36 + 12 + 3 unequal charges on the sphere S⁴ with the Gaussian core exp(−3r²)

51 classical particles lie on the unit sphere in ℝ⁵: 36 of kind A with charge q = 1, 12 of kind B with charge q = 2 and 3 of kind C with charge q = 4. A pair at chord distance r has the energy qq′ times exp(−3r²). Enclose the lowest total energy E₀.

Bounds are rounded outwards (lower ones down, upper ones up). Unless stated otherwise, gaps come from the printed bounds.

With t = x·y = 1 − r²/2, two unit charges have f(t) = exp(6t − 6). The zonal polynomials of S⁴ are P₁ = t, P₂ = (5t² − 1)/4, P₃ = (7t³ − 3t)/4, P₄ = (21t⁴ − 14t² + 1)/8, … By the addition theorem, Σ_ij z_i z_j P_k(t_ij) ≥ 0 for any weights z.

First take z = q. Then any h = Σ c_k P_k ≤ f with c₁, c₂, … ≥ 0 gives E₀ ≥ [5184c₀ − 132h(1)]/2, as Σq = 72 and Σq² = 132. That is the Delsarte–Yudin problem for M = 432/11 ≈ 39.273 equal particles. If their low multipoles vanished, a particle's partners would have Σ t^j = M⟨t^j⟩ − 1, with the uniform average ⟨t^j⟩, that is −1, 6.8545, −1, 2.3662, −1, 0.8701, … The best h of degree m touches f at the nodes t of their Gauss or Radau rule, with weights w, and proves 66 Σ w f. The table uses the unrounded t and w.
m | t (w) | f(t) | lower bound
1 | −0.026 (38.27) | 0.002119 | 5.3
2 | −1 (6.06), 0.157 (32.21) | 6.144×10⁻⁶, 0.006361 | 13.5
3 | −0.484 (17.6), 0.364 (20.67) | 0.0001360, 0.02197 | 30.1
4 | −1 (1.56), −0.335 (19.8), 0.426 (16.91) | 6.144×10⁻⁶, 0.0003313, 0.03192 | 36.05
5 | −0.759 (5.08), −0.214 (18.3), 0.455 (14.9) | 2.602×10⁻⁵, 0.0006845, 0.03802 | 38.22

A single h touches f at the same t for all pairs, whatever their charges. Instead give pairs of the kinds a and b their own h_ab = c_ab + Σ G_k[a, b] P_k ≤ f. If the matrices G_k are positive semidefinite, each multipole term T_k = ½ Σ_ij q_i q_j G_k[a_i, a_j] P_k(t_ij) is nonnegative, and E is a constant plus Σ_pairs qq′(f − h_ab) + Σ T_k. A certificate of degree 3, checked in interval arithmetic, is
h_AA = 0.01811 + 0.0753 P₁ + 0.0917 P₂ + 0.0876 P₃
h_AB = 0.01764 + 0.0677 P₁ + 0.0826 P₂ + 0.0712 P₃
h_AC = 0.01632 + 0.057 P₁ + 0.0678 P₂ + 0.0514 P₃
h_BB = 0.01692 + 0.0611 P₁ + 0.0745 P₂ + 0.0579 P₃
h_BC = 0.01538 + 0.0513 P₁ + 0.0611 P₂ + 0.0418 P₃
h_CC = 0.0137 + 0.0432 P₁ + 0.0502 P₂ + 0.0302 P₃
The G_k pass an exact positivity test, with determinants 7.1×10⁻¹⁰, 5.6×10⁻¹⁰, 6.0×10⁻¹¹. The constant is qq′c_ab for each pair, less ½q² Σ_k G_k[a, a] for each particle:
E₀ ≥ 630 × 0.01811 + 864 × 0.01764 + 432 × 0.01632 + 264 × 0.01692 + 288 × 0.01538 + 48 × 0.0137 − 18 × 0.2546 − 24 × 0.1935 − 24 × 0.1236 = 31.06122.

Semidefinite programs give the best certificates. The middle columns are the dual optimum's nearest shell with at least 0.05 partners, as t (partners), and are uncertified.
degree | A around A | A around B | A around C | B around B | B around C | C around C | lower bound | seconds
1 | −0.005 (35) | −0.019 (36) | −0.042 (36) | −0.032 (11) | −0.055 (12) | −0.078 (2) | 5.3 | 0.06
2 | 0.19 (29.6) | 0.169 (30.59) | 0.133 (28.15) | 0.147 (8.73) | 0.111 (11.06) | 0.075 (2) | 13.7 | 0.1
3 | 0.424 (19.29) | 0.384 (16.5) | 0.316 (21.01) | 0.345 (7.79) | 0.281 (6.57) | 0.221 (1.29) | 31.1 | 0.2
5 | 0.582 (11.27) | 0.488 (10.23) | 0.368 (17.07) | 0.424 (6.72) | 0.326 (5.2) | 0.249 (2) | 41.39 | 0.3
7 | 0.579 (12.62) | 0.49 (8.75) | 0.401 (6.71) | 0.434 (5.78) | 0.354 (9.85) | 0.284 (2) | 41.814 | 0.5
12 | 0.582 (12.04) | 0.49 (9.69) | 0.4 (6.58) | 0.433 (5.12) | 0.353 (9.98) | 0.284 (2) | 41.840 | 0.8
20 | 0.582 (12.04) | 0.49 (9.69) | 0.4 (6.58) | 0.433 (5.12) | 0.353 (9.98) | 0.284 (2) | 41.840 | 1.4

The best of 800 numerical descents has its nearest pairs in these ranges (up to four in a row).
pairs | t (partners) | energy of all such pairs
A around A | 0.7 to −0.87 (34.78), −0.93 to −0.94 (0.22) | 17.154
A around B | 0.59 to 0.3 (10.17), 0.23 to −0.88 (25.67), −0.94 (0.17) | 12.993
A around C | 0.47 to 0.32 (12), −0.04 to −0.07 (2), −0.15 to −0.46 (16.67), −0.56 (0.67) | 4.285
B around B | 0.49 to 0.36 (5.67), −0.02 (0.17), −0.11 to −0.24 (2.17), −0.3 to −0.33 (1) | 4.487
B around C | 0.38 to 0.27 (6.33), −0.26 (0.67), −0.35 to −0.43 (3), −0.51 (1.33) | 3.030
C around C | 0.28 (2) | 0.653
So 41.840 ≤ E₀ ≤ 42.602. Relative to the upper bound, the gap is 10% with a single h of degree 5, and with matrices 88% at degree 1, 68% at 2, 27% at 3, 2.8% at 5, 1.8% at 7, 1.8% at 12 and 1.8% at 20.

From unrounded values, the last gap comes from T₆ (21%), f − h on AB pairs (16%), f − h on AA pairs (15%), T₇ (9%) and other terms, each no larger (39% in all). In the degree-20 certificate, the top eigenvectors of G₁, G₂, …, times the charges, weight a C 2.87, 2.59, 2.15, 1.41, 0.41, −1.03, −2.33 times as much as an A, against the charge ratio 4.